The saturation field of a Heisenberg magnet on the complete graph of five sites

Site i has spin sᵢ and spin vector Sᵢ (ħ = 1). When −BΣᵢ Sᵢᶻ is added, the fully polarized state is a ground state exactly when B ≥ B*. Enclose B* for
  (a) H = S₁·S₂ + S₁·S₃ + S₁·S₄ + S₁·S₅ + S₂·S₃ + S₂·S₄ + S₂·S₅ + S₃·S₄ + S₃·S₅ + S₄·S₅, with all spins 3/2
  (b) H = S₁·S₂ + S₁·S₃ + S₁·S₄ + S₁·S₅ + S₂·S₃ + S₂·S₄ + S₂·S₅ + S₃·S₄ + S₃·S₅ + S₄·S₅, with all spins 1/2
  (c) H = S₁·S₂ + S₁·S₃ + S₁·S₄ + S₁·S₅ + S₂·S₃ + S₂·S₄ + S₂·S₅ + S₃·S₄ + S₃·S₅ + 2S₄·S₅, with all spins 1/2
  (d) H = S₁·S₂ + S₁·S₃ + S₁·S₄ + S₁·S₅ + S₂·S₃ + S₂·S₄ + S₂·S₅ + S₃·S₄ + S₃·S₅ + S₄·S₅, with all spins 1

(a) Put nᵢ = sᵢ − Sᵢᶻ ≥ 0 and let J be the couplings. Counted from the polarized state, the energy is Σ Jnᵢnⱼ + Σ (B − Σⱼ Jsⱼ)nᵢ plus the transverse exchange. With |A|² = A†A, that exchange is the cross part of W/2, where
  W = |S₁⁺ + S₂⁺ + S₃⁺ + S₄⁺ + S₅⁺|².
The rest of W is Σ κᵢSᵢ⁻Sᵢ⁺, and Sᵢ⁻Sᵢ⁺ = nᵢ(2sᵢ + 1 − nᵢ) ≤ 2sᵢnᵢ. Both W and Σ Jnᵢnⱼ are nonnegative and can be dropped. So no number of flips lowers the energy once B ≥ Σⱼ Jsⱼ + κᵢsᵢ at every site:
site | Σⱼ Jsⱼ | κᵢ | field
1 | 6 | 1 | 15/2
2 | 6 | 1 | 15/2
3 | 6 | 1 | 15/2
4 | 6 | 1 | 15/2
5 | 6 | 1 | 15/2
So B* ≤ 15/2.

One magnon, made by Σ uᵢSᵢ⁻, lowers the energy if B < Σ Jsᵢsⱼ(uᵢ − uⱼ)²/Σ sᵢuᵢ². With u = (4, −1, −1, −1, −1),
  B* ≥ [9·5²]/[(3/2)·4² + 6·1²] = 15/2 = 7.5. The bounds meet, so B* = 15/2 = 7.5.

(b) Now
  W = |S₁⁺ + S₂⁺ + S₃⁺ + S₄⁺ + S₅⁺|².
It is enough that B reach these fields:
site | Σⱼ Jsⱼ | κᵢ | field
1 | 2 | 1 | 5/2
2 | 2 | 1 | 5/2
3 | 2 | 1 | 5/2
4 | 2 | 1 | 5/2
5 | 2 | 1 | 5/2
So B* ≤ 5/2.

With u = (2, 1, −1, −1, −1),
  B* ≥ [(1/4)·1² + (3/4)·3² + (3/4)·2²]/[(1/2)·2² + 2·1²] = 5/2 = 2.5. The bounds meet, so B* = 5/2 = 2.5.

(c) Now
  W = (1/2)|S₁⁺ + S₂⁺ + S₃⁺ + 2S₄⁺ + 2S₅⁺|² + (1/10)|5S₁⁺ + S₂⁺ + S₃⁺|² + (1/15)|6S₂⁺ + S₃⁺|² + (7/3)|S₃⁺|².
It is enough that B reach these fields:
site | Σⱼ Jsⱼ | κᵢ | field
1 | 2 | 1/2 + 5/2 = 3 | 7/2
2 | 2 | 1/2 + 1/10 + 12/5 = 3 | 7/2
3 | 2 | 1/2 + 1/10 + 1/15 + 7/3 = 3 | 7/2
4 | 5/2 | 2 | 7/2
5 | 5/2 | 2 | 7/2
So B* ≤ 7/2.

With u = (0, 0, 0, 1, −1),
  B* ≥ [(3/2)·1² + (1/2)·2²]/[1²] = 7/2 = 3.5. The bounds meet, so B* = 7/2 = 3.5.

(d) Now
  W = |S₁⁺ + S₂⁺ + S₃⁺ + S₄⁺ + S₅⁺|².
It is enough that B reach these fields:
site | Σⱼ Jsⱼ | κᵢ | field
1 | 4 | 1 | 5
2 | 4 | 1 | 5
3 | 4 | 1 | 5
4 | 4 | 1 | 5
5 | 4 | 1 | 5
So B* ≤ 5.

With u = (2, 1, −1, −1, −1),
  B* ≥ [1² + 3·3² + 3·2²]/[2² + 4·1²] = 5. The bounds meet, so B* = 5.